Temple and Schur bounds for Mn₄ as a butterfly

All 4 sites are Mn³⁺ (s = 2). H = Σ J Sᵢ·Sⱼ over 5 bonds (model values, cm⁻¹):
J = 5 on 2–4
J = 4 on 1–2, 1–3, 1–4, 2–3
Bound E(S), the lowest energy of total spin S, and find the ground state's spin.

Bounds are rounded outwards (lower ones down, upper ones up), and the squared elements w and the terms of Schur's sum are rounded up. Errors and differences come from the printed numbers.

With S(…) summing spins, H is H₀ = 4 S₁·S(3,4) + 4 S(1,3,4)·S₂ plus V = S₂·S₄. If S(3,4) and S(1,3,4) have spins a and b, H₀ has Kambe's levels ε = −2 a(a+1) + 2 S(S+1) − 24. Also S₂·S₄ ≥ −2×(2 + 1) = −6.

By Weyl, a sector's nth level is at least its nth ε − 6; ρ is this bound for n = 2. Its first Kambe state has ⟨H⟩ = η ≥ E, where each bond of V adds J × projection factors × the dot product of the groups it joins. V's squared elements w to other states follow from 6j symbols, and only nonzero ones are listed. Temple gives E ≥ η − Σw/(ρ − η) if η < ρ. The Schur complement gives E ≥ L if L < ρ and Σ w/(ε − 6 − L) ≤ η − L.

S = 0, 5 multiplets: (a, b) = (4, 2) at ε = −64, (3, 2) at −48, (2, 2) at −36, (1, 2) at −28, …
  η = −64 + 1×(5/6)×(−6) = −69, and ρ = −54.
  To (3, 2) at −48: w < 1.286
  Temple: E ≥ −69 − 1.286/15 ≥ −69.0858.
  Schur: L = −69.0853 works, as 1.286/15.0853 ≤ 0.08525 ≤ 0.0853.

S = 1, 12 multiplets: (a, b) = (4, 2) at ε = −60, (4, 3) at −60, (3, 1) at −44, (3, 2) at −44, …
  η = −60 + 1×(5/6)×(−5) = −385/6, between −64.16667 and −64.16666. The lowest ε is degenerate, so Weyl's E ≥ −66 stands.

Diagonalization certifies −69.071666 ≤ E(0) ≤ −69.071665. Errors from that upper end, relative to η − E ≈ −69 + 69.071665 = 0.071665, with Schur and Ritz keeping the lowest Kambe states exactly:
  Weyl: ≥ −70 (1295%)
  Temple: ≥ −69.0858 (20%)
  1 state: ≥ −69.0853 (19%), ≤ −69 (100%)
  2 states: ≥ −69.071749 (0.12%), ≤ −69.07114 (0.73%)
  3 states: ≥ −69.071666 (<0.01%), ≤ −69.071662 (<0.01%)
Second-order perturbation theory, −69 − 1.286/16 ≈ −69.0804, is too low by 12% of η − E.

For other spins Weyl gives E(2) ≥ −58 from (4, 2), E(3) ≥ −46 from (4, 2), E(4) ≥ −30 from (4, 2), and no less for the rest. So S = 0 is lowest, by between −66 + 69.071665 = 3.071665 and −64.16666 + 69.071666 = 4.905006 cm⁻¹.